A Peierls distortion of the Hubbard model on the stub chain at n = 1

Spin-½ electrons move on an infinite one-dimensional lattice with sites A, B and C in each cell. Each cell's bonds, with the far end's cell offset in brackets, are of two types:
  α (backbone): A–B, B–A(1)
  β (stubs): A–C
Coordination numbers are 3 for A, 2 for B, and 1 for C.

  H = −Σ_bonds t T_ij + Σ_sites (U/2) q_i²,

with T_ij = Σ_σ (c†_iσ c_jσ + h.c.) and q_i = n_i − 1. Here t = 1 and U = 6. There is n = 1 electron per site, and e is the ground-state energy per site. A static distortion multiplies t by 1 + u on A–B, and by 1 − u on B–A(1), at an elastic cost Ku² per site, with |u| ≤ 1. For which K does the minimum of Φ = e(u) + Ku² provably lie at u ≠ 0, and where?

Bounds on e, Φ and |u| are rounded outwards (lower ones down, upper ones up), and the limits on K down. Gaps come from the printed numbers.

Lower bounds come from Anderson's argument. In a symmetry-averaged state equivalent terms have equal means, so one cell of H has the same mean as any cluster operator h with the same total coefficient for each type of term. That mean is at least the lowest level of h over all particle numbers. At u ≠ 0 only the symmetries that keep the distortion count, so some types split. The coefficients are optimized on the sites B0 A1 B1 C1, and then on B0 A1 B1 C1 A2 B2 C2, there with T_ij and S_i·S_j allowed on further pairs (S_i the spin at i), in 2 s a point. Sites are named by position, so B1 is site B of cell 1. Upper bounds are from matrix-product states of bond dimension up to 56. The gap between the two is given relative to the energy 0.3924 that the undistorted trial state gains over uncorrelated sites, filled at random so as to minimize just the on-site terms. These have energy 0.

At u = 0, with sites numbered from 1 as listed, the coefficients on four sites round to
  h = −2(T_12 + T_23)/2 − T_24 + 3 q_2² + 3(q_1² + q_3²)/2 + 3 q_4².
With 0, 1, 2, … electrons the lowest levels are about 9.00, 4.60, 1.39, −0.36, −1.435, −0.36, 1.39, 4.60, 9.00. The proved minimum gives e ≥ −1.4347/3 ≥ −0.4783.

At u = 0.5, the coefficients on four sites round to
  h = −1.5 T_23 − 0.5 T_12 − T_24 + 3 q_2² − 0.03 q_1² + 3.03 q_3² + 3 q_4².
The levels are about 9.00, 4.16, 0.52, −1.567, −1.565, −1.567, 0.52, 4.16, 9.00. The proved minimum gives e ≥ −1.5672/3 = −0.5224. A separate certificate, not shown, has less rounded coefficients, and its own minimum over all particle numbers gives −0.5218.

The table's other lower bounds, including all those on 7 sites, come from separate certificates that are not shown. Unless stated otherwise, what follows uses the better lower bound in each row.
u | lower bound, 4 sites | lower bound, 7 sites | upper bound | gap
0 | −0.4783 | −0.3991 | −0.3924 | 1.7%
0.1 | −0.4791 | −0.4037 | – | –
0.2 | −0.4816 | −0.4176 | −0.4128 | 1.2%
0.3 | −0.4859 | −0.4398 | −0.4362 | 0.92%
0.4 | −0.4988 | −0.4686 | −0.4662 | 0.61%
0.5 | −0.5218 | −0.5028 | −0.5013 | 0.38%
0.6 | −0.5527 | −0.5414 | −0.5405 | 0.23%
0.8 | −0.6316 | −0.6291 | −0.6289 | 0.051%
1 | −0.7280 | −0.7280 | – | –

The lattice distorts if some trial state has Φ below the lower bound at u = 0:
  u = 0.2: (−0.3991 + 0.4128)/0.2² proves it for K < 0.342
  u = 0.3: (−0.3991 + 0.4362)/0.3² proves it for K < 0.412
  u = 0.4: (−0.3991 + 0.4662)/0.4² proves it for K < 0.419
  u = 0.5: (−0.3991 + 0.5013)/0.5² proves it for K < 0.408
  u = 0.6: (−0.3991 + 0.5405)/0.6² proves it for K < 0.392
  u = 0.8: (−0.3991 + 0.6289)/0.8² proves it for K < 0.359
So u ≠ 0 for every K < 0.419. The bound from four sites would reach K < 0.235. If the trial energy at u = 0 were exact, the limit would be 0.510.

A symmetry reverses u, and e is concave in u since H is linear in it. So between grid points e lies above the chords of the lower bounds. At K = 0.34 the best trial state has Φ ≤ −0.5405 + 0.34 × 0.6² ≤ −0.4181.
range of u | slope of the chord | Φ is at least | verdict
0 to 0.1 | −0.046 | −0.4007 | excluded
0.1 to 0.2 | −0.139 | −0.4040 | excluded
0.2 to 0.3 | −0.222 | −0.4092 | excluded
0.3 to 0.4 | −0.288 | −0.4142 | excluded
0.4 to 0.5 | −0.342 | −0.4178 | excluded
0.5 to 0.6 | −0.386 | −0.4194 | possible
0.6 to 0.8 | −0.4385 | −0.4197 | possible
0.8 to 1 | −0.4945 | −0.4115 | excluded
Solving for the crossings, and rounding outwards, leaves 0.5 ≤ |u| ≤ 0.72.

At K = 0.23, u = 0.8 gives Φ ≤ −0.4817, which leaves 0.79 ≤ |u| ≤ 1. At K = 0.7, u = 0 gives Φ ≤ −0.3924, which leaves |u| ≤ 0.18. At K = 2, u = 0 gives Φ ≤ −0.3924, which leaves |u| ≤ 0.08.